Quantum Max Cut on a trivalent cage of 4 quadrilaterals and 4 pentagons

On 12 qubits, hᵢⱼ = (1 − SWAPᵢⱼ)/2 projects on a singlet. Bound the top eigenvalue λ of Σ hᵢⱼ over the 18 edges 1–2, 1–4, 1–7, 2–3, 2–8, 3–4, 3–12, 4–5, 5–6, 5–11, 6–7, 6–10, 7–8, 8–9, 9–10, 9–12, 10–11, 11–12.

Bounds are rounded outwards (lower ones down, upper ones up). Percentages come from the printed bounds, and the share of λ that the matching achieves is rounded down.

Any state's score bounds λ from below. A maximum cut, {1,3,5,8,10,12} | {2,4,6,7,9,11}, misses 3–12, 6–7, and scores 16/2 as a product state. Singlets on the matching 1–7, 2–8, 3–4, 5–6, 9–10, 11–12 leave 1/4 on the other edges, and score 6 + 12/4 = 9.

From above, a star of d edges has Σh ≤ (d+1)/2, so the positive parts of 2⟨h⟩ − 1 form a fractional matching. Its dual, yᵢ + yⱼ ≥ 1 with y = 1/2 on every vertex, gives λ ≤ (18 + 6)/2 = 12.

Squares of Hermitian operators are nonnegative, and expand by h² = h and {hᵢⱼ, hᵢₖ} = (hᵢⱼ + hᵢₖ − hⱼₖ)/2. Images are under the 8 symmetries generated by (3 8)(4 7)(5 6)(9 12)(10 11), (1 2)(3 7)(4 8)(5 9)(6 12)(10 11) and (1 11 2 10)(3 9 7 5)(4 12 8 6).
  (2 − (h₁,₂ + h₁,₄ + h₁,₇))² = 4 − 2(h₁,₂ + h₁,₄ + h₁,₇) − 0.5(h₂,₄ + h₂,₇ + h₄,₇), weight 1, 4 images
  (2 − (h₁,₄ + h₃,₄ + h₄,₅))² = 4 − 2(h₁,₄ + h₃,₄ + h₄,₅) − 0.5(h₁,₃ + h₁,₅ + h₃,₅), weight 1, 8 images
The weighted sum is ≥ 0, with constant 4×4 + 8×4 = 48. Dropping non-edges, each coefficient of −h should reach 4:
  1–2, 10–11: 2×2 = 4
  8 edges like 1–4: 2×2 = 4
  3–4, 5–6, 7–8, 9–12: 2×2 = 4
  3–12, 4–5, 6–7, 8–9: 2×2 = 4
So λ ≤ 48/4 = 12.

Diagonalization certifies 10.9465 ≤ λ ≤ 10.9466. Measured from the lower end, the stars are 9.6% off and these squares 9.6%. At level k of a hierarchy, a semidefinite program finds the best sum of squares of degree-k polynomials in Paulis or swaps:
  Pauli level 1 (12 moments): λ ≤ 15.9030, 45% off
  swap level 1 (224 moments): λ ≤ 11.2889, 3.1% off
  Pauli level 2 (224 moments, 0.2 s): λ ≤ 11.0359, 0.82% off
  swap level 1 plus products of two edges (941 moments, 2 s): λ ≤ 10.9480, 0.014% off

Uncertified ⟨h⟩ at swap level 1 (in brackets, the top eigenstate), for one edge of each symmetry class: 0.66 (0.66) on 1–2, 0.63 (0.64) on 1–4, 0.71 (0.79) on 3–4, 0.52 (0.35) on 3–12.

Total spin 6 scores 0. For each lower total spin S, the top eigenvalue, and its bound from swap level 1 with ⟨hS²⟩ = S(S+1)⟨h⟩ imposed:
  S = 5, irrep [11,1], dimension 12 − 1 = 11: x/2 ≈ 2.781, where x² − 7x + 8 = 0; bound 2.973
  S = 4, irrep [10,2], dimension 66 − 12 = 54: 5.474; bound 5.784
  S = 3, irrep [9,3], dimension 220 − 66 = 154: 7.498; bound 8.091
  S = 2, irrep [8,4], dimension 495 − 220 = 275: 9.156; bound 9.769
  S = 1, irrep [7,5], dimension 792 − 495 = 297: 10.273; bound 10.861
  S = 0, irrep [6,6], dimension 924 − 792 = 132: 10.947; bound 11.272
Only S = 0 has a bound reaching λ.

By the printed squares alone, the matching achieves 9/12 ≥ 75.0% of λ.